The low levels of HeH₁₀¹¹⁺ as a centred pentagonal antiprism

Nucleus 1 (charge 2) is at (0,0,0); nuclei 2–6 (charge 1) are at height z = 1.5, 2.125 from the z axis, at azimuths 0°, 72°, …, 288°; nuclei 7–11 (charge 1) are at height z = −1.5, 2.125 from the z axis, at azimuths 36°, 108°, …, 324°. They are held fixed. An electron in ℝ³, at distances r₁, …, r₁₁ from them, has H = −½Δ − 2/r₁ − 1/r₂ − … − 1/r₁₁ in atomic units. Which levels lie below −3.51125, and in what order?

Bounds are rounded outwards (lower ones down, upper ones up). Gaps come from the printed bounds.

The point group D₅d makes the sites within {2–11} equivalent. Its 8 symmetry sectors are named here by a function that belongs to each, about the centroid, (s) being the invariant one and φ the azimuth; (x,y), (xy), (xz) and (xyz) are 2-fold. The second level of (s) is called 2(s). One s orbital on each of the 11 sites spans 2×(s), (x,y), (z), (xy), (xz) and (xyz), and the 33 p orbitals span 2×(s), 4×(x,y), 3×(z), 3×(xy), 3×(xz), 3×(xyz), (sin 5φ) and (z sin 5φ).

The table gives the distances Rᵢⱼ and, from their unrounded values, the potential of the other charges Zⱼ and ⟨H⟩ (rounded up) in each nucleus's own 1s orbital.
site | to 1 | to 2–11 | Σ Zⱼ/Rᵢⱼ | 1s energy
1 | – | 2.60 (×10) | 3.84 | −5.84
2 | 2.60 | 2.50 (×2), 3.27 (×2), 4.04 (×2), 4.56 (×2), 5.20 | 3.31 | −3.76

By Birman–Schwinger, the levels below −(2.65)²/2 are as many as the eigenvalues above 2.65 of Σ ZᵢPᵢₙ/n, where Zᵢ is site i's charge and Pᵢₙ projects on its shell n of Sturmians (hydrogen orbitals with exponent 2.65) in the inner product of −½Δ + 3.51125. Past shell N, replacing 1/n by 0 can only lower that count, and by 1/(N+1) only raise it. The larger count is finite once 12/(N+1) < 2.65, from N = 4 on. Interval arithmetic gives these numbers of levels in each sector, and of states in all:
N | (s) | (x,y) | (z) | (xy) | (xz) | others | states | time
2 | ≥0 | ≥0 | ≥0 | ≥0 | ≥0 | ≥0 | ≥0 | 6 ms
3 | ≥0 | ≥0 | ≥0 | ≥0 | ≥0 | ≥0 | ≥0 | 7 ms
4 | 1–7 | 0–6 | 0–6 | 0–5 | 0–5 | 0–7 | 1–57 | 40 ms
6 | 1–3 | 1–2 | 1–2 | 0–1 | 0–1 | 0–1 | 4–15 | 70 ms
8 | 2 | 1 | 1 | 1 | 1 | 0 | 9 | 0.2 s
So exactly 9 states, not counting spin, lie below −3.51125.

Moving the exponent from 2.65 until a count changes encloses each level E.
level | N=4 (0.1 s) | N=8 (0.3 s) | N=13 (3.7 s) | functions | last gap/(−E)
1(s) | [−8.02, −3.87] | [−6.01, −5.66] | [−5.880, −5.797] | 524 | 1%
2(s) | [−5.30, −2.33] | [−4.27, −4.03] | [−4.189, −4.144] | 524 | 1%
1(x,y) | [−5.22, −2.74] | [−4.276, −4.224] | [−4.2622, −4.2551] | 901 | 0.2%
1(z) | [−5.23, −2.74] | [−4.282, −4.225] | [−4.2685, −4.2606] | 519 | 0.2%
1(xy) | [−5.15, −2.00] | [−3.68, −3.51] | [−3.637, −3.620] | 899 | 0.5%
1(xz) | [−5.18, −2.12] | [−3.83, −3.65] | [−3.786, −3.766] | 901 | 0.5%
Of 14 pairs of levels in different sectors, these columns order 0, 10 and 13. N = 13 proves 1(s) < (1(z), 1(x,y), overlapping) < 2(s) < 1(xz) < 1(xy).

The counts are also what Lehmann's method needs. If (H−λ)(H+3.51125) is negative on the span of m independent trial functions of a sector, the top m of its counted levels lie above λ. With Ritz's upper bounds, even-tempered s, p, d and f Gaussians of that symmetry give
1(x,y) in [−4.259802, −4.259736] (171 functions, 212 s);
1(z) in [−4.26608, −4.26595] (126 functions, 31 s).
Taking the better of each pair of bounds, 1(s) < 1(z) < 1(x,y) < 2(s) < 1(xz) < 1(xy). For the ground level, the first table's −5.84 is a better ceiling.

The first excitation, to 1(z), costs between 1.57 and 1.62.

With all lengths times 0.5, N = 13 gives 1(s) in [−9.626, −9.609], 1(z) in [−7.2104, −7.2048], 1(x,y) in [−7.1995, −7.1944], 2(s) in [−6.356, −6.328], 1(xz) in [−5.809, −5.798] and 1(xy) in [−5.5175, −5.5104]. So these levels have the same order at both sizes.